Two strictly correlated electrons in a nanocrystal of 14 cubes

In continuous space, the density ρ is constant on unit cubes, listed with their lowest corners: A (2,1,0) 0.05, B (0,0,1) 0.1, C (1,0,1) 0.1, D (2,0,1) 0.1, E (1,1,1) 0.1, F (2,1,1) 0.05, G (0,0,2) 0.1, H (1,0,2) 0.15, J (2,0,2) 0.1, K (0,1,2) 0.1, L (1,1,2) 0.1, M (2,1,2) 0.1, P (1,0,3) 0.75, Q (0,1,3) 0.1. Pairs at distance d repel with w = 1/d. V is the least mean repulsion of any plan, a joint distribution of the 2 positions with density ρ.

Bounds on V are rounded outwards (lower ones down, upper ones up). Gaps come from the printed numbers.

With ∫rρ = (3, 1.6, 5.3) and ∫r²ρ = 23.00, the mean d² of a pair is at most 2(23.00 − 39.65/2) = 6.35, which would need a fixed centre of mass. As w is falling and convex in d², V ≥ 0.396.

A plan on cell centres becomes a continuous one, with the same distances, when all particles slide together across their cells. This one gives V ≤ 0.519:
probability | cells | d² | repulsion, rounded
0.05 | AH | 6 | 0.408
0.1 | BP | 5 | 0.447
0.1 | CP | 4 | 0.500
0.1 | DP | 5 | 0.447
0.1 | EP | 5 | 0.447
0.05 | FP | 6 | 0.408
0.1 | GJ | 4 | 0.500
0.1 | HQ | 3 | 0.577
0.1 | KP | 3 | 0.577
0.1 | LP | 2 | 0.707
0.1 | MP | 3 | 0.577

For a lower bound, take any plan and round each coordinate up or down at random, independently and without bias, to a mesh of spacing h. That adds a variance of h²/6 on average, so if w″ ≤ κ the repulsion rises by at most κh²/6 for each pair and axis, or κh²/2 in all. Lowering 1/d to (3c² − d²)/(2c³) for d < c makes κ = 2/c³. Whatever the plan, each cell's weight goes equally to its corners, giving node occupations m. So for any potential u on the nodes, the rounded plan costs at least the mesh bound, Σmu + min(repulsion − Σu), minimized over all their configurations. For h = 1 and c = 2.4, with an optimal u rounded:
y = 1, z = 0, x = 2, 3: m = 0.00625, 0.00625; u = 0.049, 0.01
y = 2, z = 0, x = 2, 3: m = 0.00625, 0.00625; u = 0.034, 0
y = 0, z = 1, x = 0, 1, 2, 3: m = 0.0125, 0.025, 0.025, 0.0125; u = 0.065, 0.14, 0.125, 0.066
y = 1, z = 1, x = 0, 1, 2, 3: m = 0.0125, 0.0375, 0.05, 0.025; u = 0.085, 0.154, 0.14, 0.086
y = 2, z = 1, x = 1, 2, 3: m = 0.0125, 0.025, 0.0125; u = 0.119, 0.104, 0.059
y = 0, z = 2, x = 0, 1, 2, 3: m = 0.025, 0.05625, 0.05625, 0.025; u = 0.14, 0.246, 0.232, 0.141
y = 1, z = 2, x = 0, 1, 2, 3: m = 0.0375, 0.09375, 0.1, 0.04375; u = 0.175, 0.282, 0.254, 0.177
y = 2, z = 2, x = 0, 1, 2, 3: m = 0.0125, 0.0375, 0.04375, 0.01875; u = 0.119, 0.194, 0.179, 0.104
y = 0, z = 3, x = 0, 1, 2, 3: m = 0.0125, 0.125, 0.125, 0.0125; u = 0.175, 0.282, 0.267, 0.177
y = 1, z = 3, x = 0, 1, 2, 3: m = 0.0375, 0.1625, 0.15, 0.025; u = 0.192, 0.32, 0.322, 0.194
y = 2, z = 3, x = 0, 1, 2, 3: m = 0.025, 0.0375, 0.025, 0.0125; u = 0.139, 0.23, 0.215, 0.124
y = 0, z = 4, x = 1, 2: m = 0.09375, 0.09375; u = 0.207, 0.179
y = 1, z = 4, x = 0, 1, 2: m = 0.0125, 0.10625, 0.09375; u = 0.153, 0.23, 0.215
y = 2, z = 4, x = 0, 1: m = 0.0125, 0.0125; u = 0.11, 0.155
Rounded down, Σmu is 0.4386 and the minimum is −0.0538, with particles at (1, 0, 1) and (1, 1, 4).

Finer meshes, with upper bounds from sliding plans across cells of side h (the best of which stands for V in gap/V), give
h | nodes | c | mesh bound | κh²/2, rounded up | V ≥ | V ≤ | gap/V | time
1 | 46 | 2.4 | 0.384 | 0.073 | 0.311 | 0.519 | 47% | 0.02 s
1/2 | 219 | 2.2 | 0.419 | 0.024 | 0.395 | 0.456 | 14% | 0.09 s
1/3 | 604 | 2.2 | 0.4260 | 0.0105 | 0.4155 | 0.4455 | 6.8% | 0.5 s
1/4 | 1285 | 2.1 | 0.4309 | 0.0068 | 0.4241 | 0.4420 | 4.0% | 2 s

Averages over the finest plan (uncertified):
one electron in | its partner's position | distance
A, around (2.5, 1.5, 0.5) | (1.4, 0.6, 3.1) | 3.0
B, around (0.5, 0.5, 1.5) | (1.8, 0.8, 3.4) | 2.4
C, around (1.5, 0.5, 1.5) | (1.5, 0.7, 3.7) | 2.3
D, around (2.5, 0.5, 1.5) | (1.2, 0.8, 3.4) | 2.4
E, around (1.5, 1.5, 1.5) | (1.5, 0.3, 3.5) | 2.4
F, around (2.5, 1.5, 1.5) | (1.2, 0.4, 3.3) | 2.5
G, around (0.5, 0.5, 2.5) | (2.3, 1.0, 3.0) | 2.1
H, around (1.5, 0.5, 2.5) | (1.3, 1.3, 3.1) | 2.2
J, around (2.5, 0.5, 2.5) | (0.6, 1.1, 3.0) | 2.2
K, around (0.5, 1.5, 2.5) | (2.0, 0.3, 3.2) | 2.2
L, around (1.5, 1.5, 2.5) | (1.5, 0.1, 3.3) | 2.0
M, around (2.5, 1.5, 2.5) | (1.0, 0.3, 3.0) | 2.2
P, around (1.5, 0.5, 3.5) | (1.5, 1.0, 1.8) | 2.3
Q, around (0.5, 1.5, 3.5) | (1.9, 0.4, 2.4) | 2.2